Quantum Max Cut on a graph with 7 vertices and 13 edges

On 7 qubits, hᵢⱼ = (1 − SWAPᵢⱼ)/2 projects on a singlet. Bound the top eigenvalue λ of Σ hᵢⱼ over the 13 edges 1–2, 1–3, 1–7, 2–3, 2–6, 3–4, 3–5, 3–7, 4–5, 4–6, 5–6, 5–7, 6–7.

Bounds are rounded outwards (lower ones down, upper ones up). Percentages come from the printed bounds, and the share of λ that the matching achieves is rounded down.

Any state's score bounds λ from below. A maximum cut, {1,3,5,6} | {2,4,7}, misses 1–3, 3–5, 5–6, and scores 10/2 as a product state. Singlets on the matching 1–7, 3–5, 4–6 leave 1/4 on the other edges, and score 3 + 10/4 = 5.5.

From above, a star of d edges has Σh ≤ (d+1)/2, so the positive parts of 2⟨h⟩ − 1 form a fractional matching. Its dual, yᵢ + yⱼ ≥ 1 with y = 1/2 on every vertex, gives λ ≤ (13 + 3.5)/2 = 8.25.

Squares of Hermitian operators are nonnegative, and expand by h² = h and {hᵢⱼ, hᵢₖ} = (hᵢⱼ + hᵢₖ − hⱼₖ)/2.
  (6 − 3(h₁₂ + h₁₃) − 4h₁₇)² = 36 − 16.5(h₁₂ + h₁₃) − 20h₁₇ − 4.5h₂₃ − 6(h₂₇ + h₃₇), weight 2
  (2 − (h₁₂ + h₂₃ + h₂₆))² = 4 − 2(h₁₂ + h₂₃ + h₂₆) − 0.5(h₁₃ + h₁₆ + h₃₆), weight 43
  (9 − h₁₃ − 3h₂₃ − 5h₃₄ − 4(h₃₅ + h₃₇))² = 81 − 9h₁₃ − 24h₂₃ − 35h₃₄ − 30(h₃₅ + h₃₇) − 1.5h₁₂ − 2.5h₁₄ − 2(h₁₅ + h₁₇) − 7.5h₂₄ − 6(h₂₅ + h₂₇) − 10(h₄₅ + h₄₇) − 8h₅₇, weight 1
  (3 − 2(h₃₄ + h₄₆) − h₄₅)² = 9 − 5(h₃₄ + h₄₆) − 3h₄₅ − (h₃₅ + h₅₆) − 2h₃₆, weight 13
  (6 − 2(h₂₆ + h₆₇) − 3(h₄₆ + h₅₆))² = 36 − 12(h₂₆ + h₆₇) − 16.5(h₄₆ + h₅₆) − 3(h₂₄ + h₂₅ + h₄₇ + h₅₇) − 2h₂₇ − 4.5h₄₅, weight 5
  (7 − 3(h₂₆ + h₄₆) − 4h₅₆ − 2h₆₇)² = 49 − 19.5(h₂₆ + h₄₆) − 24h₅₆ − 14h₆₇ − 4.5h₂₄ − 6(h₂₅ + h₄₅) − 3(h₂₇ + h₄₇) − 4h₅₇, weight 5
  (4 − 2(h₁₇ + h₃₇ + h₅₇) − h₆₇)² = 16 − 7(h₁₇ + h₃₇ + h₅₇) − 4h₆₇ − 2(h₁₃ + h₁₅ + h₃₅) − (h₁₆ + h₃₆ + h₅₆), weight 29
  (3 − 2(h₁₂ + h₁₃ + h₂₃))² = 9 − 6(h₁₂ + h₁₃ + h₂₃), weight 21
  (3 − 2(h₃₄ + h₃₅ + h₄₅))² = 9 − 6(h₃₄ + h₃₅ + h₄₅), weight 24
The weighted sum is ≥ 0, with constant 2×36 + 43×4 + 81 + 13×9 + 5×36 + 5×49 + 29×16 + 21×9 + 24×9 = 1736. Dropping non-edges, each coefficient of −h should reach 245:
  1–2: 2×16.5 + 43×2 + 1.5 + 21×6 = 246.5
  1–3: 2×16.5 + 43×0.5 + 9 + 29×2 + 21×6 = 247.5
  1–7: 2×20 + 2 + 29×7 = 245
  2–3: 2×4.5 + 43×2 + 24 + 21×6 = 245
  2–6: 43×2 + 5×12 + 5×19.5 = 243.5, short by 1.5
  3–4: 35 + 13×5 + 24×6 = 244, short by 1
  3–5: 30 + 13×1 + 29×2 + 24×6 = 245
  3–7: 2×6 + 30 + 29×7 = 245
  4–5: 10 + 13×3 + 5×4.5 + 5×6 + 24×6 = 245.5
  4–6: 13×5 + 5×16.5 + 5×19.5 = 245
  5–6: 13×1 + 5×16.5 + 5×24 + 29×1 = 244.5, short by 0.5
  5–7: 8 + 5×3 + 5×4 + 29×7 = 246
  6–7: 5×12 + 5×14 + 29×4 = 246
Since h ≤ 1, λ ≤ (1736 + 3)/245 < 7.0980.

Diagonalization certifies 6.57932 ≤ λ ≤ 6.57933. Measured from the lower end, the stars are 25% off and these squares 7.9%. At level k of a hierarchy, a semidefinite program finds the best sum of squares of degree-k polynomials in Paulis or swaps:
  Pauli level 1 (21 moments): λ ≤ 8.9678, 36% off
  swap level 1 (126 moments): λ ≤ 6.7020, 1.9% off
  Pauli level 2 (126 moments): λ ≤ 6.6630, 1.3% off
  swap level 2 (231 moments, 1 s): λ ≤ 6.57933, <0.001% off

Uncertified ⟨h⟩ at swap level 1 (in brackets, the top eigenstate): 0.60 (0.54) on 1–2, 0.18 (0.17) on 1–3, 0.75 (0.76) on 1–7, 0.60 (0.62) on 2–3, 0.69 (0.68) on 2–6, 0.66 (0.72) on 3–4, 0.42 (0.43) on 3–5, 0.45 (0.47) on 3–7, 0.35 (0.21) on 4–5, 0.67 (0.71) on 4–6, 0.33 (0.32) on 5–6, 0.49 (0.41) on 5–7, 0.51 (0.54) on 6–7. The relaxation puts 7.679 on the 21 pairs within {1…7}, where a total spin ≥ 1/2 allows (7 − 1)(7 + 3)/8 = 7.5. That constraint alone gives 6.6263, closing 62% of the gap.

Total spin 7/2 scores 0. For each lower total spin S, the top eigenvalue, and its bound from swap level 1 with ⟨hS²⟩ = S(S+1)⟨h⟩ imposed:
  S = 5/2, irrep [6,1], dimension 7 − 1 = 6: 3.306; bound 3.306
  S = 3/2, irrep [5,2], dimension 21 − 7 = 14: 5.574; bound 5.577
  S = 1/2, irrep [4,3], dimension 35 − 21 = 14: 6.579; bound 6.613
Only S = 1/2 has a bound reaching λ.

By the printed squares alone, the matching achieves 5.5/7.0980 ≥ 77.4% of λ.